27 free fermions in a floor plan of six rectangles

· A · ·
· B · ·
C D E F

The lettered columns are 1, 1, 2 and 2 wide, and the rows, from the top, 2, 1 and 2 high. Spinless fermions fill the lowest 27 levels λₙ of the continuum −∇² in their union, which has hard walls. Bound each level and the total energy. Which level is sin πx sin πy?

Bounds are rounded outwards (lower ones down, upper ones up). Gaps and percentages come from the printed bounds.

With area 15, the Li–Yau bound on the sum is 2π×27²/15 ≥ 305.3. Cutting the region into rectangles, and freeing each side that isn't entirely wall, lowers every level. A rectangle's levels are π² times the sum of (half-waves/length)² along x and y:

piece | size | hard on | levels/π²
AB | 1×3 | left, right, top | 1 + (1/6)² = 37/36; 1 + (1/2)² = 5/4; 1 + (5/6)² = 61/36; 1 + (7/6)² = 85/36; too high: 1 + (3/2)² = 13/4
CD | 2×2 | left, bottom | (1/4)² + (1/4)² = 1/8; (1/4)² + (3/4)² = 5/8; (3/4)² + (1/4)² = 5/8; (3/4)² + (3/4)² = 9/8; (1/4)² + (5/4)² = 13/8; (5/4)² + (1/4)² = 13/8; (3/4)² + (5/4)² = 17/8; (5/4)² + (3/4)² = 17/8; too high: (1/4)² + (7/4)² = 25/8
EF | 4×2 | right, bottom, top | (1/8)² + (1/2)² = 17/64; (3/8)² + (1/2)² = 25/64; (5/8)² + (1/2)² = 41/64; (1/8)² + 1 = 65/64; (7/8)² + (1/2)² = 65/64; (3/8)² + 1 = 73/64; (5/8)² + 1 = 89/64; (9/8)² + (1/2)² = 97/64; (7/8)² + 1 = 113/64; (11/8)² + (1/2)² = 137/64; (1/8)² + (3/2)² = 145/64; (9/8)² + 1 = 145/64; (3/8)² + (3/2)² = 153/64; (5/8)² + (3/2)² = 169/64; (11/8)² + 1 = 185/64; (13/8)² + (1/2)² = 185/64; too high: (7/8)² + (3/2)² = 193/64

Hard partitions raise every level:

piece | size | levels/π²
AB | 1×3 | 1 + (1/3)² = 10/9; 1 + (2/3)² = 13/9; 1 + 1 = 2; 1 + (4/3)² = 25/9; too high: 1 + (5/3)² = 34/9
CDEF | 6×2 | (1/6)² + (1/2)² = 5/18; (1/3)² + (1/2)² = 13/36; (1/2)² + (1/2)² = 1/2; (2/3)² + (1/2)² = 25/36; (5/6)² + (1/2)² = 17/18; (1/6)² + 1 = 37/36; (1/3)² + 1 = 10/9; (1/2)² + 1 = 5/4; 1 + (1/2)² = 5/4; (2/3)² + 1 = 13/9; (7/6)² + (1/2)² = 29/18; (5/6)² + 1 = 61/36; 1 + 1 = 2; (4/3)² + (1/2)² = 73/36; (1/6)² + (3/2)² = 41/18; (1/3)² + (3/2)² = 85/36; (7/6)² + 1 = 85/36; (1/2)² + (3/2)² = 5/2; (3/2)² + (1/2)² = 5/2; (2/3)² + (3/2)² = 97/36; (4/3)² + 1 = 25/9; (5/6)² + (3/2)² = 53/18; (5/3)² + (1/2)² = 109/36; too high: 1 + (3/2)² = 13/4

Crouzeix–Raviart levels μₙ on triangles of diameter at most h give 1/λₙ ≤ 1/μₙ + (0.1893h)² (Liu). This proves λ₃₁ ≥ 34.5, which lets the Lehmann–Goerisch method turn 30 piecewise polynomial Ritz functions into lower bounds. Level by level, there are four lower bounds and two upper ones:

n | ≥ cut | ≥ enclosing 6×5 box | ≥ Liu | ≥ Lehmann | ≤ Ritz | ≤ partitioned
1 | 1.23 | 0.66 | 2.64 | 2.65384 | 2.65385 | 2.75
2 | 2.62 | 1.49 | 3.41 | 3.42641 | 3.42642 | 3.57
3 | 3.85 | 1.85 | 4.84 | 4.86098 | 4.86099 | 4.94
4 | 6.16 | 2.67 | 6.80 | 6.83570 | 6.83571 | 6.86
5 | 6.16 | 2.86 | 8.68 | 8.76540 | 8.76543 | 9.33
6 | 6.32 | 3.82 | 9.38 | 9.44759 | 9.44760 | 10.15
7 | 10.02 | 4.04 | 10.36 | 10.43397 | 10.43398 | 10.97
8 | 10.02 | 4.64 | 10.88 | 10.96193 | 10.96194 | 10.97
9 | 10.14 | 4.78 | 11.90 | 11.98861 | 11.98862 | 12.34
10 | 11.10 | 5.96 | 12.24 | 12.32913 | 12.32915 | 12.34
11 | 11.25 | 6.02 | 13.43 | 13.53703 | 13.53704 | 14.26
12 | 12.33 | 6.59 | 14.05 | 14.17134 | 14.17136 | 14.26
13 | 13.72 | 7.24 | 15.64 | 15.78928 | 15.78930 | 15.91
14 | 14.95 | 7.41 | 16.03 | 16.18185 | 16.18189 | 16.73
15 | 16.03 | 7.93 | 17.24 | 17.41890 | 17.41895 | 19.74
16 | 16.03 | 8.43 | 19.54 | 19.73919 | 19.73922 | 19.74
17 | 16.72 | 8.78 | 19.71 | 19.95543 | 19.95550 | 20.02
18 | 17.42 | 10.14 | 20.95 | 21.23963 | 21.23972 | 22.49
19 | 20.97 | 10.26 | 22.39 | 22.72324 | 22.72331 | 23.31
20 | 20.97 | 10.40 | 22.88 | 23.18555 | 23.18573 | 23.31
21 | 21.12 | 10.70 | 23.90 | 24.26493 | 24.26506 | 24.68
22 | 22.36 | 10.96 | 24.23 | 24.60690 | 24.60716 | 24.68
23 | 22.36 | 11.44 | 25.31 | 25.69668 | 25.69714 | 26.60
24 | 23.30 | 12.33 | 25.87 | 26.29754 | 26.29788 | 27.42
25 | 23.59 | 13.17 | 26.80 | 27.21431 | 27.21530 | 27.42
26 | 26.06 | 13.42 | 28.23 | 28.68757 | 28.68883 | 29.07
27 | 28.52 | 13.82 | 29.30 | 29.84291 | 29.84432 | 29.89

Below, bracketing sums the cut and partitioned columns, and the finer Liu row and the last row sum theirs. The other rows are separate runs. Rows with a polynomial degree use Lehmann–Goerisch and Ritz, on meshes that are plain or graded towards the re-entrant corners. Liu's totals are compared with the last upper bound.

method | size | total ≥ | total ≤ | gap/upper | time
bracketing | 3 and 2 pieces | 395 | 464 | 15% | –
Liu, h = 0.45 | 748 edges | 379.7 | – | 16% | 90 ms
Liu, h = 0.11 | 12496 edges | 446.6 | – | 1.3% | 3.1 s
degree 2 | 221 functions | no bound, as Ritz value 30 is 36.20 | 471.2 | – | 20 ms
degree 3 | 529 functions | 446.8 | 453.4 | 1.5% | 70 ms
degree 3, graded | 751 functions | 448.4 | 453.2 | 1.1% | 0.1 s
degree 5, graded | 2801 functions | 452.2558 | 452.2614 | 0.0012% | 0.4 s

The function sin πx sin πy vanishes on every grid line, so 2π² = 19.739… is an exact level. Only the enclosure of λ₁₆ contains it, so it is that level, and simple. It has 15 nodal domains, where Courant's theorem allows 16.